Cutting planes from counting electrons and coupling spins: 5 electrons in 7 orbitals of CoH₄²⁻

CoH₄²⁻, tetrahedral at the metal. Bond lengths in Å: Co–H2 1.55. We keep 5 electrons in 7 localized ROHF/def2-SVP orbitals of the doublet, and freeze the other 28. Filled in the mean field: 1 = dz²(Co), 2 = σ(Co–H2). Half filled: 3 = dxz(Co). Empty: 4 = dyz(Co), 5 = outer σ(Co–H2), 6 = outer dz²(Co), 7 = outer σ′(Co–H2). Outer orbitals lie beyond the valence shells.

H = Σ h_pq E_pq + ½ Σ (pq|rs)(E_pq E_rs − δ_qr E_ps), where E_pq = a_p†a_q + b_p†b_q, and a and b annihilate up and down electrons. Our bounds are for this finite model, defined by these rounded integrals, with h_pq = h_qp, (pq|rs) = (qp|rs) = (rs|pq) and all others zero. Repulsion integrals under 15 were replaced by their mean field. All energies are in millihartree.
h11 = −2657, h22 = −1531, h33 = −2497, h44 = −2473, h55 = −830, h66 = −666, h77 = −750, h12 = −1, h15 = −159, h16 = 419, h23 = 176, h24 = 192, h25 = 294, h26 = 98, h27 = −103, h35 = −30, h36 = 1, h37 = −384, h45 = −7, h46 = −2, h47 = −25, h56 = −46, h57 = −26, h67 = −35
(11|11) = 970, (11|22) = 341, (11|33) = 877, (11|44) = 880, (11|55) = 353, (11|66) = 591, (11|77) = 454, (22|22) = 535, (22|33) = 336, (22|44) = 338, (22|55) = 350, (22|66) = 330, (22|77) = 380, (33|33) = 905, (33|44) = 826, (33|55) = 343, (33|66) = 551, (33|77) = 457, (44|44) = 877, (44|55) = 341, (44|66) = 554, (44|77) = 440, (55|55) = 296, (55|66) = 308, (55|77) = 304, (66|66) = 456, (66|77) = 372, (77|77) = 374
(13|13) = 30, (14|14) = 21, (15|15) = 22, (16|16) = 113, (24|24) = 15, (25|25) = 52, (26|26) = 21, (27|27) = 59, (34|34) = 34, (37|37) = 72, (56|56) = 38, (57|57) = 36
(11|15) = 84, (11|16) = −223, (11|23) = −57, (11|24) = −73, (11|25) = −83, (11|26) = −27, (11|37) = 177, (11|47) = 16, (11|56) = −113, (11|57) = 25, (22|24) = 19, (22|25) = −50, (22|26) = −16, (22|27) = 94, (22|35) = 16, (22|37) = 15, (22|47) = 22, (22|57) = −73, (33|15) = 74, (33|16) = −196, (33|23) = −61, (33|24) = −66, (33|25) = −79, (33|26) = −27, (33|37) = 188, (33|56) = −98, (33|57) = 24, (44|15) = 74, (44|16) = −195, (44|23) = −52, (44|24) = −72, (44|25) = −78, (44|26) = −28, (44|37) = 162, (44|47) = 16, (44|56) = −97, (44|57) = 23, (55|16) = −23, (55|25) = −29, (55|27) = 30, (55|37) = 23, (55|56) = −16, (55|57) = −29, (66|15) = 30, (66|16) = −76, (66|23) = −26, (66|24) = −32, (66|25) = −60, (66|26) = −26, (66|37) = 71, (66|56) = −61, (77|15) = 18, (77|16) = −47, (77|23) = −16, (77|25) = −58, (77|26) = −20, (77|27) = 51, (77|37) = 48, (77|56) = −31, (77|57) = −17
(15|16) = −44, (15|37) = 30, (16|23) = 18, (16|24) = 23, (16|37) = −77, (16|56) = 24, (23|37) = −17, (24|37) = −18, (25|27) = −29, (25|56) = 19, (27|57) = −28, (37|56) = −22, (56|57) = −18

How far can a lower bound on the energy E of the lowest doublet be raised by linear inequalities that can be derived by hand, with no new matrix conditions? The variational 2-RDM (two-electron reduced density matrix) lower bound, or bootstrap, is a semidefinite program. Its unknowns are the one- and two-body moments (expectation values), and it minimizes ⟨H⟩ under conditions that the true state meets. The moments that it finds, the minimizer, need not be those of any state. They can be taken real, and averaged over spin rotations. For an open shell, averaging over rotations makes the program smaller but the bound weaker. We start with the sum rules ⟨N⟩ = 5, ⟨E_pq N⟩ = 5⟨E_pq⟩ and ⟨S²⟩ = ¾, and with ⟨O†O⟩ ≥ 0 for every O that removes two electrons (the P condition), adds two (Q) or moves one (G). At each step we try several further conditions, and keep the cheapest that gains at least nine tenths as much as the best.

For orbital 1, say, α1 = a1†a1, β1 = b1†b1, n1 = E11, S1 is its spin, and z1, s1 and d1 project on zero, single and double occupation. A configuration lists the number of electrons in each orbital. The upper bound comes from a truncated configuration-interaction (CI) trial state, here multireference CISD (up to two electrons moved from 2210000 or 0212000), at −5631.126. Its main configurations, with their weights rounded down, are 2210000 96.3%, 0212000 2.1%, 2010200 0.22%, 1111010 0.16%, 1200011 0.15%, 0210020 0.13%. We build several such states with the help of full CI, which is affordable here, and pick one with a small error. Full CI also guides the search, by showing how much is left to gain. Numbers are computed in floating point unless they are called proved. Proved bounds are rounded outwards. Unproved energies and gains can be off by 1 in their last digit, as we round them so that they add up. Working uses the printed numbers, an expectation value given without working uses the unrounded moments, and a 0 may be a small number rounded.

Step 1. P, Q and G give −5640.767, which leaves a gap of 9.641. We show a few of the moments, rounded, in units of 10⁻⁴. We mostly pick ones that differ a lot from the trial state's, or that a test below depends on.
moment | meaning | trial state | minimizer
n4 | electrons in dyz(Co) | 481 | 1009
z2 | σ(Co–H2) empty | 44 | 114
S1·S3 | spin correlation of dz²(Co) and dxz(Co) | 1 | 179
S2·S3 | spin correlation of σ(Co–H2) and dxz(Co) | −5 | −211
S3·S4 | spin correlation of dxz(Co) and dyz(Co) | 2 | 205
E72² | a pair from σ(Co–H2) to outer σ′(Co–H2) | −569 | −989
E61E73 | electrons from dz²(Co) to outer dz²(Co) and from dxz(Co) to outer σ′(Co–H2) | 539 | 800
Against the trial state, the minimizer changes the terms of H that move no electrons by +13.76. Among the others, it saves most on moving two electrons from dz²(Co) and dxz(Co) to outer dz²(Co) and outer σ′(Co–H2) (−4.02), then a pair from σ(Co–H2) to outer σ′(Co–H2) (−2.48), then two electrons from dz²(Co) and dxz(Co) to outer σ(Co–H2) and outer σ′(Co–H2) (−2.31).

To find the numbered tests, we scan thousands of simple inequalities at the minimizer, and pick a few that it breaks, favouring short ones with a large estimated gain.

(1) Let T = S2 + S5, the spin of σ(Co–H2) and outer σ(Co–H2), and R = S − T. They must couple to spin ½, so T·S = ½(S² + T² − R²) is 0 if T² = 0, and otherwise has these ranges: T² = ¾, −¼ to ¾; T² = 2, −½ to 1. So T² + 3 T·S ≥ 0.
⟨T²⟩ = ⟨¾ s2 + ¾ s5 + 2 S2·S5⟩ = ¾(104) + ¾(46) + 2(2) = 116.5
⟨T·R⟩ = ⟨S1·S2 + S2·S3 + S2·S4 + S2·S6 + S2·S7 + S1·S5 + S3·S5 + S4·S5 + S5·S6 + S5·S7⟩ = −12 + (−211) + (−107) + 3 + 1 + (−35) + (−91) + (−24) + 3 + (−2) = −475
With T·S = T² + T·R, ⟨T² + 3 T·S⟩ = ⟨4 T² + 3 T·R⟩ = 4(116.5) + 3(−475) = −959, which is impossible. The trial state gives 99.

(2) The spin of σ(Co–H2) can't pair fully with dxz(Co) and dyz(Co) at once. They have spin j ≤ 1, and its product with a spin ½ is at least −(j + 1)/2. So S2·(S3 + S4) ≥ −s2.
⟨s2 + S2·S3 + S2·S4⟩ = 104 + (−211) + (−107) = −214, which is impossible. The trial state gives 24.7.

(3) The spin of dxz(Co) can couple to σ(Co–H2) only while that holds one electron, and S2·S3 is −¾ in a singlet and ¼ in a triplet. So S2·S3 ≥ −¾ s2.
⟨¾ s2 + S2·S3⟩ = ¾(104) + (−211) = −133, which is impossible. The trial state gives 40. Mixing in 133/173 ≈ 77% of the trial state would repair it, so alone it can close at most that much of the gap.

A condition's cost is its number of Lagrange multipliers: one for an equation or inequality, and r(r + 1)/2 for each spin block with r rows, which makes 3724 for P, Q and G. Its gain is the rise in the bound when we add it and solve again.
condition | cost | gain
(1) alone | 1 | 1.244
(2) alone | 1 | 0.932
(3) alone | 1 | 0.541
(1) for every choice of orbitals | 21 | 1.350
(3) for every choice of orbitals | 42 | 0.909
(2) for every choice of orbitals | 105 | 1.300
We keep (1) alone, and the gap falls to 8.397.

Step 2.
moment | meaning | trial state | minimizer
d4 | dyz(Co) doubly occupied | 219 | 349
s3 | dxz(Co) singly occupied | 9958 | 9728
S3·S4 | spin correlation of dxz(Co) and dyz(Co) | 2 | 121
S3·S7 | spin correlation of dxz(Co) and outer σ′(Co–H2) | −3 | −39
E61E73 | electrons from dz²(Co) to outer dz²(Co) and from dxz(Co) to outer σ′(Co–H2) | 539 | 805

(4) W = S2·S4 − 3 S3·S4 vanishes unless dyz(Co) has an unpaired electron. If only orbital 2 has one too, W ≥ −¾, and if only 3 has, W ≥ −¾. If both have, W is −½ in the quartet and ½ ± ½√13 in the doublets. So, rounding down, W ≥ −(11/8) s4.
⟨(11/8) s4 + S2·S4 − 3 S3·S4⟩ = (11/8)(87) + (−58) − 3(121) ≈ −301, which is impossible. The trial state gives 23.5.

(5) X = α3 + α7 − β7 takes integer values, so X(X − 1) ≥ 0.
⟨½X(X − 1)⟩ = ⟨β7 + α3α7 − α3β7 − α7β7⟩ = 44 + 2 − 28 − 30 = −12, which is impossible. The trial state gives 18.1. So alone it can close at most 12/30.1 ≈ 40% of the gap.

condition | cost | gain
(4) alone | 1 | 0.091
(5) alone | 1 | 0.086
(2) alone | 1 | 0.060
(5) for every choice of orbitals | 42 | 0.152
(2) for every choice of orbitals | 105 | 0.143
(4) for every choice of orbitals | 210 | 0.219
The last addition has cut the gain of (2) from 0.932 to 0.060. We keep (4) for every choice of orbitals, and the gap falls to 8.178.

Step 3.
moment | meaning | trial state | minimizer
d6 | outer dz²(Co) doubly occupied | 14 | 30
n4 | electrons in dyz(Co) | 481 | 786
S1·S6 | spin correlation of dz²(Co) and outer dz²(Co) | −28 | −48
S2·S3 | spin correlation of σ(Co–H2) and dxz(Co) | −5 | −87
E61E73 | electrons from dz²(Co) to outer dz²(Co) and from dxz(Co) to outer σ′(Co–H2) | 539 | 803

(6) W = 3 S1·S6 + S4·S6 vanishes unless outer dz²(Co) has an unpaired electron. If only orbital 1 has one too, W ≥ −9/4, and if only 4 has, W ≥ −¾. If both have, W is 1 in the quartet and −1 ± ½√7 in the doublets. So, rounding down, W ≥ −(19/8) s6.
⟨(19/8) s6 + 3 S1·S6 + S4·S6⟩ = (19/8)(46) + 3(−48) + (−10) ≈ −45, which is impossible. The trial state gives 19. So alone it can close at most 45/64 ≈ 70% of the gap.

(7) The spin of dz²(Co) can couple to outer dz²(Co) only while that holds one electron. So S1·S6 ≥ −¾ s6.
⟨¾ s6 + S1·S6⟩ = ¾(46) + (−48) = −13.5, which is impossible. The trial state gives 4.8. So alone it can close at most 13.5/18.3 ≈ 74% of the gap.

condition | cost | gain
(6) alone | 1 | 0.098
(7) alone | 1 | 0.107
(6) and (7) | 2 | 0.116
(7) for every choice of orbitals | 42 | 0.149
(5) for every choice of orbitals | 42 | 0.149
(2) for every choice of orbitals | 105 | 0.103
(6) for every choice of orbitals | 210 | 0.181
We keep (6) for every choice of orbitals, and the gap falls to 7.997.

One more scan finds no promising inequality that differs much from the earlier tests, so we stop.

Erdahl's T1 condition is ⟨O†O + OO†⟩ ≥ 0 for any sum O of products of three annihilators. The three-body terms cancel. T2 is like T1, but for products of a creator followed by two annihilators. T2′ extends T2 by letting each of its two squares add its own single annihilators, on any of the same orbitals, to O.
These three additions cost 421, and close 17% of the gap. Leaving out each addition in turn would lose 0.255, 0.191 and 0.181. For comparison, P, Q and G would leave 6.830 with all of T1 at a cost of 6958, or 0.754 with all of T2′ at a cost of 74781. On top of all of T2′, our inequalities would add next to nothing.

For the member of the multiplet with Sz = S, which S₊ annihilates, instead of the average over rotations, P, Q and G alone would cost 10675 and leave an energy gap of 5.126.

For the conditions that we kept, the Lagrange multipliers write H as a constant plus terms with nonnegative expectation values (a sum-of-squares certificate, too long to print). Rounding them and the trial state, checking in exact arithmetic and rounding the result outwards proves −5639.123 ≤ E ≤ −5631.126.
Evaluating the certificate in the trial state shows where the remaining gap is, rounded so as to add up: 2.195 in P, 0.534 in Q, 4.689 in G, 0.165 in (1), 0.037 in (4) for every choice of orbitals and 0.377 in (6) for every choice of orbitals. Full CI gives −5631.431, so 0.305 of the gap is the trial state's own error.